Sum-rule bounds on the Van Vleck susceptibility of HCS⁻

HCS⁻ lies in the yz plane, with z pointing from C to S and H on the +y side. It has C–H = 1.15 Å, C–S = 1.69 Å and ∠HCS = 105°. Ĥ is the Coulomb Hamiltonian of 8 electrons (16 more are frozen) in 8 orbitals: 8a′² 9a′² 2a″² 10a′² of Hartree–Fock (RHF) in aug-cc-pVDZ, and the 4 virtual combinations spanning their coupled response to a magnetic field along x. Its rounded integrals define a finite-basis problem, not the continuum one. Energies are in Eh, with totals counted from E(RHF) = −435.911 Eh. The Fock levels are 8a′ −0.292 (43% on S), 9a′ −0.197 (53% on C), 2a″ −0.163 (76% on S), 10a′ −0.068 (62% on S), v₁ 0.342, v₂ 0.653, v₃ 0.735 and v₄ 0.887. Percentages are uncertified weights of orbitals on atoms and, below, of vectors in excitations i → a of the RHF determinant (only the largest are listed).

ψ is the lowest of 924 ¹A′ states (in Cs). An excited state n, at ω above it, has strength s = |⟨n|L_x|ψ⟩|², with the electrons' angular momentum taken about the centre of nuclear charge. Bound ξ_xx = ½Σs/ω in atomic units, from the sums m_k = Σsωᵏ, which are expectation values in ψ, and a sharp floor under ω. Bounds are rounded outwards. Widths are taken from the printed bounds; other table entries, intermediate steps and diagnostics use unrounded values.

L_x takes ψ into 923 excited ¹A′ states, as 36% 10a′ → v₁, 22% 8a′ → v₂ and 15% 10a′ → v₂. The lowest (98% 10a′ → v₁) has ω ≥ Δ = 0.195. Both ψ and Δ come from an untimed diagonalization, and are then verified. The sums are m₀ = 8.00969, m₁ = 3.68734, m₂ = 2.15809 and m₃ = 1.44306. Putting every ω at Δ gives Unsöld's ξ_xx ≤ ½m₀/Δ = 4.0048/0.195 ≈ 20.6. The mean is a₁ = m₁/m₀ = 0.46036, so by convexity ξ_xx ≥ 4.0048/0.46036 ≈ 8.69. With the variance b₁² = m₂/m₀ − a₁² ≈ 0.05750, the worst case is a 2×2 matrix with elements a₁, b₁ and a* that has one level at Δ. That needs a* = 0.195 + 0.05750/(0.46036 − 0.195) ≈ 0.4117, so ξ_xx ≤ 4.0048/(0.46036 − 0.05750/0.4117) ≈ 12.49. From m₃ the true element is a₂ ≈ 0.5157, and 4.0048/(0.46036 − 0.05750/0.5157) ≈ 11.4 is a lower bound again. In general the sums through m_2k fix k Lanczos steps, and ξ_xx = ½m₀/(a₁ − b₁²/(a₂ − b₂²/…)). As the derivatives of 1/ω alternate in sign, this is too low when cut off after a_k (Gauss), and too high when closed by the a* that puts a pole at Δ (Radau):
k | a_k | b_k | a* | ξ_xx ≥ | ≤ | width/middle
1 | 0.4604 | 0.2398 | 0.4117 | 8.69 | 12.49 | 36%
2 | 0.5157 | 0.2501 | 0.7967 | 11.48 | 12.18 | 5.9%
3 | 1.046 | 0.4313 | 0.9421 | 11.98 | 12.13 | 1.2%
4 | 1.187 | 0.5438 | 1.401 | 12.090 | 12.121 | 0.26%
5 | 1.801 | 0.6534 | 1.263 | 12.1127 | 12.1191 | 0.053%
6 | 1.884 | 0.7747 | 1.162 | 12.1166 | 12.1185 | 0.016%

The 6 steps take 4 ms. At k = 2, Gauss puts the rounded strengths 4.464 at 0.247 and 3.546 at 0.729, and Radau 3.288 at 0.195, 4.174 at 0.602 and 0.548 at 0.976. The uncertified spectrum's main lines are 3.18 at 0.195 (98% 10a′ → v₁), 1.25 at 0.483 (95% 10a′ → v₂) and 0.880 at 0.588 (80% 9a′ → v₂). Radau's pole at Δ gives 69% of its bound, and the real level 67% of ξ_xx. The upper side has 8.8% of the unrounded slack.

For comparison, coupled Hartree–Fock with all electrons and all of aug-cc-pVDZ gives ξ_xx = 14.6 (uncertified).